Young-diagram inequalities for the SU(5) strip of corner-sharing triangles with pendant sites

For each n ∈ ℤ, the sites aₙ, bₙ and cₙ have five states (colours), P swaps two sites, and

H = Σₙ [P(aₙ, bₙ) + P(bₙ, aₙ₊₁) + 2 [P(aₙ, aₙ₊₁) + P(bₙ, cₙ)]].

Bound the ground-state energy per cell, e, in exact rationals.

Bounds are rounded outwards (lower ones down, upper ones up), but values after ≈ are rounded to the nearest. The gap and percentages come from the printed bounds.

Averaged over n, let x = ⟨P(aₙ, bₙ) + P(bₙ, aₙ₊₁)⟩/2, y = ⟨P(aₙ, aₙ₊₁)⟩ and z = ⟨P(bₙ, cₙ)⟩, so that e = 2x + 2y + 2z. A block here is two groups of sites, with one coupling inside each and one between them. The sum P(A) of all swaps in a group equals Σ(column − row) over the boxes of its Young diagram, which has at most five rows and is written by row lengths. The swaps across are P(A; B) = P(A ∪ B) − P(A) − P(B), and α⊗β → γ gives the diagrams of A, B and A ∪ B. A block's lowest level, averaged over its images under the lattice's symmetries, is a linear inequality on the means, and a linear program combines these.

Single bonds give x ≥ −1, y ≥ −1 and z ≥ −1, so e ≥ −2 − 2 − 2 = −6. Such blocks of three, four, five or six gain nothing in x, y and z alone.

Bring in the uncoupled p = ⟨P(aₙ, cₙ) + P(cₙ, aₙ₊₁)⟩/2, which must cancel in the end:
- P(a₁, b₁, c₁, b₂, a₃; a₂) is least for [2111]⊗[1] → [21111], at −9 + 5 = −4, so 2x + 2y + p ≥ −4.
- 2P(a₁, c₁; b₁) − P(a₁, c₁) is least for [11]⊗[1] → [111], at 2(−3 + 1) − (−1) = −3, tied with [2]⊗[1] → [21], so 2x + 2z − p ≥ −3.
Then e = (1/2)(2x + 2y + p) + (1/2)(2x + 2z − p) + y + z ≥ −2 − 3/2 − 1 − 1 = −11/2 = −5.5. An optimal point is x = −3/4, y = −1, z = −1, p = −1/2.

All two-group blocks of up to six among seven consecutive sites (ordered a₁, b₁, c₁, a₂, …), with 13 unknowns, give e ≥ −398/73 ≈ −5.4521 from 10 inequalities, a separate certificate that is not printed. The uncoupled p was picked with hindsight, by trying subsets of the means in this program's certificate.

From above, take products of antisymmetrized blocks. A swap is −1 inside one, and between blocks its mean is the chance of equal colours. Periods of 1, 2, 3 and 4 cells were searched.
- Single sites, repeated every two cells: give colour 1 to a₁, c₁, c₂, colour 2 to b₁, b₂ and colour 3 to a₂. Then x = 0, y = 0 and z = 0, so e ≤ 0.
- Pairs, repeated every four cells: antisymmetrize a₁a₂ in colours {1, 2}, b₁c₁ in colours {3, 4}, b₂c₂ in colours {3, 4}, a₃a₄ in colours {3, 5}, b₃c₃ in colours {1, 2} and b₄c₄ in colours {1, 4}. Then x = (6×0 + 2×1/4)/8 = 1/16, y = (−2×1 + 2×0)/4 = −1/2 and z = −1, so e ≤ −23/8 = −2.875.
- Up to five sites, repeated every four cells: antisymmetrize b₁c₁ in colours {1, 2}, a₂b₂c₂a₃ in colours {2, 3, 4, 5}, b₃c₃ in colours {1, 2} and a₄b₄c₄a₅ in colours {1, 3, 4, 5}. Then x = (4×1/8 − 4×1)/8 = −7/16, y = (2×3/16 − 2×1)/4 = −13/32 and z = −1, so e ≤ −59/16 = −3.6875.

Numerically, weighted clusters of 7 sites certify e ≥ −5.157 (0.1 s for the best cluster tried), and a matrix-product state of bond dimension 32 certifies e ≤ −4.281 (19 s). The gap between the rational bounds −398/73 (from all two-group blocks) and −59/16 is 1.76, about 32% of the best upper bound's depth below the infinite-temperature energy of 1.2.

The matrix-product state has x = −0.542, y = −0.646, z = −0.954 and p = −0.292 (uncertified).